Is there a gap in a weighted Motzkin chain?

Each site of an infinite chain has the states |0⟩, |u⟩, |d⟩, and H = Σhᵢ, where hᵢ acts on 2 consecutive sites as P₁ + P₂ + P₃, with orthogonal projectors on
P₁: 2|0u⟩ − |u0⟩
P₂: 2|d0⟩ − |0d⟩
P₃: 2|00⟩ − 3|ud⟩
Bound Δ, the infimum of the positive spectrum over all finite defects and domain walls between zero-energy states.

All bounds are rounded outwards (lower ones down, upper ones up).

The moves conserve the count N(u) − N(d). Up to period 3, the repeating patterns on which no term acts are u and d.

Upper bounds. H maps a finite defect in such patterns only to other shapes and positions of it, and any positive level among these is at least Δ (z is the Bloch phase per step, tried at ±1). A search of hundreds of defects for low levels gave these examples:
- …uuu 0 uuu… only hops, in steps of 1. On it 5H = 5 − 2z − 2z⁻¹. At z = 1 this is 1/5.
- …ddd 00000 uuu… reaches more than 1000 shapes. Keeping 3, 10, 40, 200, 1000 of them, always adding the narrowest neighbour (widths up to 5, 5, 6, 7, 8), and minimizing ⟨H²⟩/⟨H⟩, which ignores zero modes, gives Δ ≤ 2.68, 1.93, 0.0760, 0.0646, 0.0453.

On 3 sites, h₁+h₂ splits the strings on which it acts into connected classes:
000 0ud u0d ud0: [[40,−30,0,−30], [−30,97,−26,0], [0,−26,26,−26], [−30,0,−26,97]]/65, eigenvalues 0, 33/65, 97/65, 2
00u 0u0 u00 uud udu (and 1 more with this spectrum): [[72,−26,0,0,−30], [−26,65,−26,0,0], [0,−26,33,−30,0], [0,0,−30,45,0], [−30,0,0,0,45]]/65, characteristic polynomial x(4225x⁴ − 16900x³ + 23374x² − 12948x + 2313), eigenvalues 0, 0.342, 0.813, 1.19, 1.66
0uu u0u uu0 (and 1 more with this spectrum): [[4,−2,0], [−2,5,−2], [0,−2,1]]/5, eigenvalues 0, 3/5, 7/5
0du d0u du0: [[1,−2,0], [−2,8,−2], [0,−2,1]]/5, eigenvalues 0, 1/5, 9/5

Lower bounds. Let εₘ be the least nonzero level of m consecutive terms with open ends. Terms more than 1 apart commute, so their products are ≥ 0, and ‖h‖ ≤ 1. Squaring the block and adding its translates, as Knabe did, then gives Δ ≥ (mεₘ − 1)/(m − 1), which no length below makes positive. A semidefinite program also looks for a γ for which H² − γH splits into positive m-term pieces and positive distant products, so Δ ≥ γ.
m | largest matrix | εₘ ≥ | in the class of | unknowns in the program | γ | seconds
2 | 5 | 1/5 | 0du | 3 | fails (≈ −0.28) | 0.02
3 | 12 | 0.0718 | 00du | 35 | fails (≈ −0.17) | 0.04
4 | 30 | 0.0218 | 000du | 300 | fails (≈ −0.080) | 0.1
5 | 76 | 0.00569 | 0000du | 2394 | fails (≈ −0.044) | 4
6 | 196 | 0.00113 | 00000du | – | not run | 0.2

So Δ ≤ 0.0453, and none of these lower bounds is positive.